A correlation in the Ashkin–Teller model on the edge-decorated honeycomb lattice

The infinite edge-decorated honeycomb lattice has sites A to E in each cell (x,y). The bonds are A–B, A–C, A–E(0,−1), B–D(−1,0), C–D, D–E and their translates, where a bare letter means cell 0. Each site has an arrow at 0, 1, 2 or 3 right angles. δᵢⱼ is 1 for parallel arrows, oᵢⱼ is 1 for opposite ones, and both are otherwise 0. The Boltzmann weight has a factor (1/2)^δᵢⱼ · (4/3)^oᵢⱼ for each bond. Bound ⟨oᵢⱼ⟩ on sites D and E, averaged over the lattice's symmetries, in any periodic Gibbs state.

Bounds are rounded outwards (lower ones down, upper ones up), and the gaps between them come from the printed numbers.

Averaging over lattice symmetries and rotations and reflections of all the spins together keeps a state Gibbs. In a Gibbs state any finite set of free sites has Boltzmann probabilities given its boundary (the Dobrushin–Lanford–Ruelle equations), but the boundary's distribution is unknown. So any quantity's average lies between its least and greatest conditional mean, and terms that average to zero by symmetry may be added to it first. The tables give these conditional means, with one boundary state for each distinct row of means, and in each ⟨X⟩ is the wanted average.

Let site 0 = B be free, with the boundary 1 = A, 2 = D(−1,0). Take X = (o₀₁ + o₀₂)/2.
boundary | odds 0:1:2:3 | X
00 | 9:36:64:36 | 64/145
01 | 3:3:8:8 | 4/11
02 | 2:3:2:3 | 1/5
X is least at 02, so ⟨X⟩ ≥ 1/5. X is greatest at 00, so ⟨X⟩ ≤ 64/145.

Let site 0 = A be free, with the boundary 1 = B, 2 = C, 3 = E(0,−1). Take X = (o₀₁ + o₀₂ + o₀₃)/3.
boundary | odds 0:1:2:3 | X
000 | 27:216:512:216 | 512/971
001 | 9:18:64:48 | 176/417
002 | 3:9:8:9 | 19/87
012 | 4:3:4:8 | 16/57
X is least at 002, so ⟨X⟩ ≥ 19/87. X is greatest at 000, so ⟨X⟩ ≤ 512/971.

Let sites 0 = A and 1 = B be free, with the boundary 2 = C, 3 = E(0,−1), 4 = D(−1,0). Take X = o₀₁, Y = (o₀₂ + o₀₃ + o₁₄)/3, V = (o₁₂ + o₁₃)/2 and W = o₂₃. By symmetry ⟨X⟩ = ⟨Y⟩ and ⟨V⟩ = ⟨W⟩.
boundary | X | Y | V | W | X − (19/52)(X − Y) − (1/52)(V − W) | X + (6/19)(X − Y) + (1/93)(V − W)
000 | 0.3012 | 0.3773 | 0.3012 | 0 | 0.3232 | 0.280
001 | 278/799 | 0.410 | 174/799 | 0 | 0.366 | 0.331
002 | 0.391 | 0.442 | 0.105 | 0 | 0.408 | 0.376
010 | 304/949 | 0.34282 | 266/949 | 0 | 0.32316 | 0.316
012 | 278/743 | 0.3733 | 0.1726 | 0 | 0.371 | 0.3763
020 | 232/661 | 0.2506 | 0.2413 | 1 | 0.329 | 0.375
021 | 152/441 | 0.248 | 116/441 | 1 | 0.3235 | 0.367
X − (19/52)(X − Y) − (1/52)(V − W) is least at 010, so ⟨X⟩ ≥ 0.3231. X + (6/19)(X − Y) + (1/93)(V − W) is greatest at 012, so ⟨X⟩ ≤ 0.3763.

Let sites 0 = A, 1 = B and 2 = C be free, with the boundary 3 = E(0,−1), 4 = D(−1,0), 5 = D. Take X = (o₀₁ + o₀₂)/2, Y = o₁₂ and V = (o₁₃ + o₂₃)/2. By symmetry ⟨Y⟩ = ⟨V⟩.
boundary | X | Y | V | X − (1/9)(Y − V) | X − (2/9)(Y − V)
000 | 0.3276 | 0.2134 | 0.3276 | 0.340 | 0.353
001 | 0.3346 | 46/199 | 0.2820 | 0.340 | 0.346
002 | 0.3431 | 0.2498 | 0.2179 | 0.33956 | 0.336
011 | 0.3529 | 0.2052 | 0.2357 | 0.356 | 0.3597
012 | 0.3606 | 69/311 | 0.1739 | 0.355 | 0.350
013 | 0.3412 | 0.2498 | 49/206 | 0.340 | 0.339
022 | 0.378 | 0.197 | 0.113 | 0.369 | 0.359
X − (1/9)(Y − V) is least at 002, so ⟨X⟩ ≥ 0.3395. X − (2/9)(Y − V) is greatest at 011, so ⟨X⟩ ≤ 0.3597.

Using every such identity gives a linear program for the boundary states' probabilities. Each row below adds one set of free sites, which replaces any that it contains. Gaps are relative to |⟨oᵢⱼ⟩ − 1/4|, the distance from random states, which is 0.0979 at the last row's midpoint.
region added | unknowns | ⟨oᵢⱼ⟩ ≥ | ⟨oᵢⱼ⟩ ≤ | gap | time
each single site | 7 | 0.244 | 0.437 | 197% | 0.02 s
A, B | 7 | 0.326 | 0.374 | 49% | 0.02 s
A, B, C | 7 | 0.340 | 0.359 | 19% | 0.02 s
D(−1,0), A, B | 25 | 0.340 | 0.359 | 19% | 0.04 s
E(0,−1), A, B, C | 22 | 0.344 | 0.359 | 15% | 0.03 s
C(−1,0), D(−1,0), A, B, C | 28 | 0.3456 | 0.3501 | 4.6% | 0.3 s
C(−1,0), D(−1,0), E(−1,0), A, B, C | 36 | 0.3473 | 0.3484 | 1.1% | 4 s
E(0,−1), C(−1,0), D(−1,0), E(−1,0), A, B, C | 18 | 0.3473 | 0.3484 | 1.1% | 3 s

In row 5, the range is [0.344, 0.359] from one region and its own symmetries alone, the same with identities between single sites and the same with those between pairs. With the weight (1/2)^(δᵢⱼ) changed to w^(δᵢⱼ), row 5 gives [0.364, 0.407] at w = 1/5, [0.355, 0.384] at w = 1/3, [0.331, 0.339] at w = 2/3 and [0.321, 0.326] at w = 4/5.